Is there a complete gap above band 2 of a hexagonal lattice with plane group p6mm?

An atom in the infinite continuum has H = −∇² + V with

V = 0.6 [cos x + cos y + cos(x − y)].

The coordinates are the phases bᵢ·r of the cell's reciprocal basis, so ∇² = ∂x² + ∂x∂y + ∂y², with energies in units of ħ²b₁²/2m. Reciprocal vectors G = (h, j) have integer entries, and |G|² = h² + hj + j². Bound Δ = min E₃(k) − max E₂(k), over the whole Brillouin zone of the primitive cell.

Bounds are rounded outwards (lower ones down, upper ones up), and squared distances are rounded up. Percentages and bounds on Δ come from the printed numbers, unless marked “before rounding” or “by slope”.

Term by term V ≥ −(0.6×3) = −1.8, and subdividing the cell proves V ≥ v = −0.901.

Symmetry and time reversal leave 1/12 of the zone, a triangle with corners Γ = (0, 0), M = (1/2, 0) and K = (1/3, 1/3), where |k|² ≤ 1/3. Plane waves up to a cutoff give upper bounds. On the rest H(k) ≥ d(G) = (|G| − |k|max)² − 0.901. If every d exceeds 0.7, subtracting Σ V|G⟩⟨G|V/(d − 0.7) over them (Schur) gives a lower matrix, whose levels below 0.7 are lower bounds at every k. Where a coarse search puts the edges, the two matrices give:

G² up to | waves | least d | E₂ at Γ | E₃ at K
3 | 13 | (√4 − 0.577)² − 0.901 ≈ 1.1 | [0.187, 0.401] | [0.418, 0.492]
4 | 19 | (√7 − 0.577)² − 0.901 ≈ 3.4 | [0.37455, 0.37518] | [0.4763, 0.4852]
13 | 55 | (√16 − 0.577)² − 0.901 ≈ 10.8 | [0.374916, 0.374917] | [0.479629, 0.479630]

With 55 waves, the symmetry points and corners show that Δ ≤ 0.48 − 0.374 = 0.106:

k | levels for V = 0 | lower bands, roughly | E₂ | E₃
Γ | 0, 1 (×6) | −0.30 | [0.374, 0.375] | [0.640, 0.641]
M | 1/4 (×2), 3/4 (×2) | −0.17 | [−0.005, −0.004] | [0.558, 0.559]
K | 1/3 (×3) | −0.09 | [−0.090, −0.089] | [0.479, 0.480]

In between, use that H(k) − |k|² is affine in k. Cut the domain into six cells and freeze the two lowest states of each centre. Their top Ritz value is at least E₂ and convex in k, so the corners prove E₂ ≤ 0.399:

corners | top Ritz value there
Γ, (1/8, 0), (1/24, 1/24) | 0.399, 0.314, 0.349
(1/24, 1/24), (1/8, 0), (1/12, 1/12) | 0.351, 0.307, 0.285
(1/12, 1/12), (1/4, 0), (1/6, 1/6) | 0.290, 0.192, 0.143
(1/8, 0), (1/4, 0), (1/12, 1/12) | 0.303, 0.181, 0.295
(1/6, 1/6), M, K | 0.149, 0.043, −0.049
(1/4, 0), M, (1/6, 1/6) | 0.178, 0.005, 0.167

For E₃, cut the domain afresh, and in each cell add to the lower matrix a large multiple of the projector on the centre's two lowest states. That has rank two, so the least eigenvalue μ is still at most E₃. For any point c, μ − |k − c|² is concave in k, so its least value at the corners bounds the whole cell. With rounded entries this gives E₃ ≥ 0.462:

corners | μ there | c | squared distance to c | least difference
Γ, M, (1/6, 1/6) | 0.542, 0.548, 0.541 | (0.24, 0) | 0.058, 0.068, 0.021 | 0.480
(1/6, 1/6), (1/3, 1/12), (1/4, 1/4) | 0.558, 0.537, 0.498 | (1/4, 1/4) | 0.021, 0.021, 0 | 0.498
(1/4, 1/4), (1/3, 1/12), K | 0.502, 0.526, 0.462 | K | 0.021, 0.063, 0 | 0.462
(1/3, 1/12), (5/12, 1/6), (1/3, 5/24) | 0.545, 0.508, 0.497 | (1/3, 5/24) | 0.016, 0.006, 0 | 0.497
(1/3, 1/12), M, (5/12, 1/6) | 0.551, 0.547, 0.500 | (5/12, 1/6) | 0.021, 0.021, 0 | 0.500
(1/3, 5/24), (5/12, 1/6), K | 0.499, 0.503, 0.468 | K | 0.016, 0.021, 0 | 0.468

Conversely, E₂ ≥ 0.37491607 at Γ and E₃ ≤ 0.47962985 at K, so Δ ≤ 0.10471378. The slack is the distance to that, as a share of its size. Now bisect the worst cell repeatedly, each half keeping its parent's bound if that is better. Here the corner values and distances aren't rounded. For comparison, the last column uses only that √(E + 0.901) has slope at most 1 in k, with at least as many cells.

cells | max E₂ ≤ | min E₃ ≥ | Δ ≥ | slack | time | Δ ≥, by slope
1 + 1 | 0.516 | 0.383 | −0.133 | 227% | 7 ms | −1.049
6 + 6 | 0.399 | 0.462 | 0.063 | 40% | 63 ms | −0.320
24 + 24 | 0.374917 | 0.479592 | 0.104675 | 0.037% | 0.2 s | −0.039
24 + 100 | 0.37491625 | 0.47962970 | 0.10471345 | 0.00032% | 0.7 s | 0.059

So 0.10471345 ≤ Δ ≤ 0.10471378, and the gap is complete. Before rounding, the cutoff's uncertainty in the two levels behind the upper bound makes up 63% of this interval. Discarding the cells whose bounds rule them out puts the maximum within 0.00025 of Γ and the minimum within 0.00057 of K, up to symmetry, so the gap is indirect.

The same proof at other depths gives:

V scaled by | max E₂ | min E₃ | Δ
0.25 | [0.848, 0.849] | [0.453, 0.454] | [−0.396, −0.394]
0.5 | [0.693, 0.694] | [0.512, 0.513] | [−0.182, −0.180]
0.75 | [0.535, 0.536] | [0.516, 0.517] | [−0.020, −0.018]
1 | [0.37491607, 0.37491625] | [0.47962970, 0.47962985] | [0.10471345, 0.10471378]

The gap opens between 0.75 and 1 times this depth.